8 particles with the Riesz repulsion 1/r² in a periodic 3D cell

8 identical classical particles lie in a periodic cell of volume 8, which is a cube. They and their images interact by v(r) = 1/r², in a uniform neutralizing background. Enclose e₀, the least value of the energy per particle e.

Bounds, including those on the frustration, are rounded outwards (lower ones down, upper ones up). Gaps come from the printed bounds.

The edges are 2, 2, 2, and the wave exp(2πik·x) with indices (n₁ n₂ n₃) has k² = q/4, where q = n₁² + n₂² + n₃². Take Ewald's split v = s + w with s = ∫ exp(−τr²) dτ over τ > π, and let a hat denote the Fourier transform. Then e = b + ½ Σ s(r) + ½ Σ m ŵ(k). The first sum is over a particle's partners and images, averaged over particles, and the second over k ≠ 0, with m = |Σ exp(2πik·x)|²/64. The constant is b = [−ŝ(0) − w(0)]/2 = −4.712389. Both sums are nonnegative, so e₀ ≥ −4.713.

A Bravais lattice fits if its reciprocal basis has integer indices with determinant ±8. The best found are:
basis | q | first three r (partners) | ½ Σ s | ½ Σ m ŵ | e, at most
(0 2 0) (2 −1 0) (1 0 2) | 4, 5, 5 | 1 (2), 1.118 (4), 1.146 (4) | 0.10327 | 0.09279 | −4.51632
(0 2 0) (2 0 0) (1 1 2) | 4, 4, 6 | 1 (2), 1.118 (8), 1.414 (4) | 0.1083 | 0.1003 | −4.5037
(2 0 0) (1 0 2) (1 −2 0) | 4, 5, 5 | 1 (4), 1.225 (8), 1.414 (4) | 0.11229 | 0.09718 | −4.5029
(0 2 0) (2 0 0) (1 0 2) | 4, 4, 5 | 1 (4), 1.118 (4), 1.414 (4) | 0.12136 | 0.10828 | −4.4827
The best of 304 numerical descents is lower by 0.01028. Its fractional coordinates are about (0 0 0), (0 0.25 0.5), (0 0.75 0.5), (0.25 0.5 0), (0.5 0 0.25), (0.5 0 0.75), (0.5 0.5 0.5), (0.75 0.5 0). A particle's nearest partners average 1.5 at 1.00, 6 at 1.12 and 6 at 1.22, and its verified energy gives e₀ ≤ −4.52660.

Following Delsarte and Yudin, move a function g(x) = Σ g_k cos(2πk·x)/8 from the first sum to the second. Both stay nonnegative if g lies below s summed over images and g_k ≥ −ŵ(k), and the bound rises by [g₀ − g(0)]/2. Linear programs find g, and Taylor bounds on boxes prove the inequality. Gaps are relative to the 0.186 between b and the upper bound. Unused waves have g_k = 0, so their ½ Σ m ŵ is dropped, which is listed for the best trial on the same scale. The relaxed (dual) optimum can give an unused wave an impossible m ≤ −0.002, and the first with k² < 5.5 is named.
q up to | waves | lower bound | gap | dropped | violated | seconds
1 | 6 | −4.654 | 68% | 47% | m(1 1 0) = −0.17 | 0.1
2 | 18 | −4.628 | 55% | 47% | m(2 2 0) = −0.11 | 0.2
4 | 32 | −4.628 | 55% | 32% | m(2 2 0) = −0.11 | 0.05
9 | 122 | −4.53093 | 2.3% | under 0.1% | m(3 1 0) = −0.086 | 0.2 (second of two passes)
14 | 250 | −4.52732 | 0.39% | under 0.1% | m(4 1 1) = −0.023 | 0.4
19 | 364 | −4.52726 | 0.35% | under 0.1% | – | 0.4
So −4.52726 ≤ e₀ ≤ −4.52660.

Some waves of the best certificate, with m averaged over those related by symmetry (uncertified; 0 means zero within the solvers' tolerance):
indices | number | q | k | ŵ | ŵ + g_k | m, relaxed | m, trial
(1 0 0) | 6 | 1 | 0.500 | 1.32 | 1.17 | 0 | 0
(1 1 0) | 12 | 2 | 0.707 | 0.339 | 0.200 | 0 | 0
(1 1 1) | 8 | 3 | 0.866 | 0.109 | 0 | 0.014 | 0
(2 0 0) | 6 | 4 | 1.000 | 0.0383 | 0 | 0.23 | 0.25
(2 1 0) | 24 | 5 | 1.118 | 0.0142 | 0 | 0.21 | 0.25
(2 1 1) | 24 | 6 | 1.225 | 0.00549 | 0 | 0.30 | 0.25
(2 2 0) | 12 | 8 | 1.414 | 0.000872 | 0 | 0.0010 | 0
(2 2 1) | 24 | 9 | 1.500 | 0.000356 | 0.0012 | 0 | 0
(3 0 0) | 6 | 9 | 1.500 | 0.000356 | 0.0238 | 0 | 0
(2 2 2) | 8 | 12 | 1.732 | 2.57×10⁻⁵ | 5.5×10⁻⁵ | 0 | 0.25
Over all waves, and from unrounded values, the trial's ½ Σ (ŵ + g_k) m is 8% of the gap, with 8% from (2 2 2), and its pairs' s − g is the rest.

The infinite fcc crystal has e = −4.53718. This cell provably frustrates it, by between 0.00992 and 0.0106 per particle.